The order of the low levels of BeLiH⁶⁺ (line with spacings R and 3R/2, R = 1 bohr)

Two electrons move in the continuum around fixed nuclei: H, Li and Be lie on a line in that order, with spacings R and 3R/2, where R = 1. In atomic units Ĥ = h₁ + h₂ + 1/r₁₂, with h = −∇²/2 − 1/r_H − 3/r_Li − 4/r_Be. Energies omit the nuclear repulsion, 3/1 + 12/1.5 + 4/2.5 = 12.6. The point group is C∞v, of whose rotations about the z axis only multiples of 45° are used to sort the states. Levels are numbered 1¹Σ⁺, 2¹Σ⁺, … in each sector. How much of their order can be proved?

Bounds are rounded outwards (lower ones down, upper ones up). Gaps come from the printed numbers.

The states of h below −1.85 are counted by the eigenvalues above 1 of its Birman–Schwinger kernel. Expanding that in 1950 Sturmians, with a bound on the rest, shows that eigenvalue number 24 is at most 0.967, so there are only 23: 9×σ + 5×π + 2×δ. Gaussian orbitals |i⟩ approximate those, and 2×π + 4×σ more allow for correlation. Bounds on their residuals prove h ≥ Σ eᵢ|i⟩⟨i| − 1.85(1 − P), where P projects on all 31. These are the main ones used below, with their radius about the centre of charge, their mean inverse distance from each kind of centre (which shows where they sit) and their e:

orbital | √⟨r²⟩ | ⟨1/r_H⟩ | ⟨1/r_Li⟩ | ⟨1/r_Be⟩ | e
1σ | 0.950 | 0.41 | 0.69 | 3.96 | −10.436
2σ | 0.825 | 0.98 | 3.01 | 0.74 | −8.144
3σ | 1.21 | 0.99 | 1.10 | 1.03 | −4.557
1π | 1.26 | 0.52 | 0.83 | 0.95 | −4.415
4σ | 1.7 | 0.76 | 0.94 | 0.74 | −3.825
5σ | 1.9 | 0.64 | 0.72 | 0.94 | −3.589

Without repulsion a configuration has its bare energy, the sum of its e. A state with an electron outside P is only known to lie above −10.436 − 1.85 = −12.286, a ceiling on every bound from these orbitals. Bazley's projection restores part of the repulsion: by Cauchy–Schwarz, 1/r₁₂ is at least the operator that is (Q r₁₂ Q)⁻¹ on a set Q of configurations and 0 elsewhere, so that replacement lowers every level. Here Q holds all 961 products, and the true Ĥ in the same space gives upper bounds (15 s). Each gap is relative to the level's distance below the one-electron ion at −10.429.

level | leading configuration (uncertified) | its bare energy | lower | upper | gap
1¹Σ⁺ | (1σ)² 89% | −10.436 − 10.436 = −20.872 | −18.814 | −18.610 | 2.5%
1³Σ⁺ | 1σ 2σ over 99% | −10.436 − 8.144 = −18.580 | −17.901 | −17.884 | 0.23%
2¹Σ⁺ | 1σ 2σ 90% | −10.436 − 8.144 = −18.580 | −17.805 | −17.746 | 0.81%
3¹Σ⁺ | (2σ)² 97% | −8.144 − 8.144 = −16.288 | −14.679 | −14.526 | 3.7%
2³Σ⁺ | 1σ 3σ 91% | −10.436 − 4.557 = −14.993 | −14.251 | −14.228 | 0.61%
4¹Σ⁺ | 1σ 3σ 79% | −10.436 − 4.557 = −14.993 | −14.172 | −14.124 | 1.3%
1³Π | 1σ 1π 95% | −10.436 − 4.415 = −14.851 | −14.063 | −14.038 | 0.69%
1¹Π | 1σ 1π 91% | −10.436 − 4.415 = −14.851 | −14.020 | −13.982 | 1.1%
3³Σ⁺ | 1σ 4σ 88% | −10.436 − 3.825 = −14.261 | −13.667 | −13.645 | 0.68%
5¹Σ⁺ | 1σ 4σ 76% | −10.436 − 3.825 = −14.261 | −13.613 | −13.560 | 1.7%
4³Σ⁺ | 1σ 5σ 89% | −10.436 − 3.589 = −14.025 | −13.231 | −13.199 | 1.2%

The same calculation puts every other level at −13.156 or above, so exactly 5·1 + 1·2 + 4·3 + 1·6 = 25 states lie lower, counting each level's spin and spatial degeneracy. The proved order is 1¹Σ⁺ < 1³Σ⁺ < 2¹Σ⁺ < 3¹Σ⁺ < 2³Σ⁺ < 4¹Σ⁺ < 1³Π < 1¹Π < 3³Σ⁺ < 5¹Σ⁺ < 4³Σ⁺.

Separate Temple–Lehmann bounds with correlated Gaussians narrow 1¹Σ⁺ to [−18.621756, −18.621634], 1³Σ⁺ to [−17.8856793, −17.8856502] and 1³Π to [−14.04201, −14.04093].

Where one configuration makes up at least half of both a triplet and a singlet of the same symmetry, the best of these enclosures test Hund's rule. The means are those of the pure configuration in each spin:

configuration | levels | ⟨r₁₂⟩ | ⟨1/r₁₂⟩ | singlet − triplet | lower level
1σ 2σ | 1³Σ⁺, 2¹Σ⁺ | 1.56, 1.52 | 0.693, 0.772 | [0.0806502, 0.1396793] | triplet
1σ 3σ | 2³Σ⁺, 4¹Σ⁺ | 1.54, 1.48 | 0.840, 1.03 | [0.056, 0.127] | triplet
1σ 1π | 1³Π, 1¹Π | 1.37, 1.31 | 0.870, 0.987 | [0.02093, 0.06001] | triplet
1σ 4σ | 3³Σ⁺, 5¹Σ⁺ | 1.91, 1.90 | 0.630, 0.712 | [0.032, 0.107] | triplet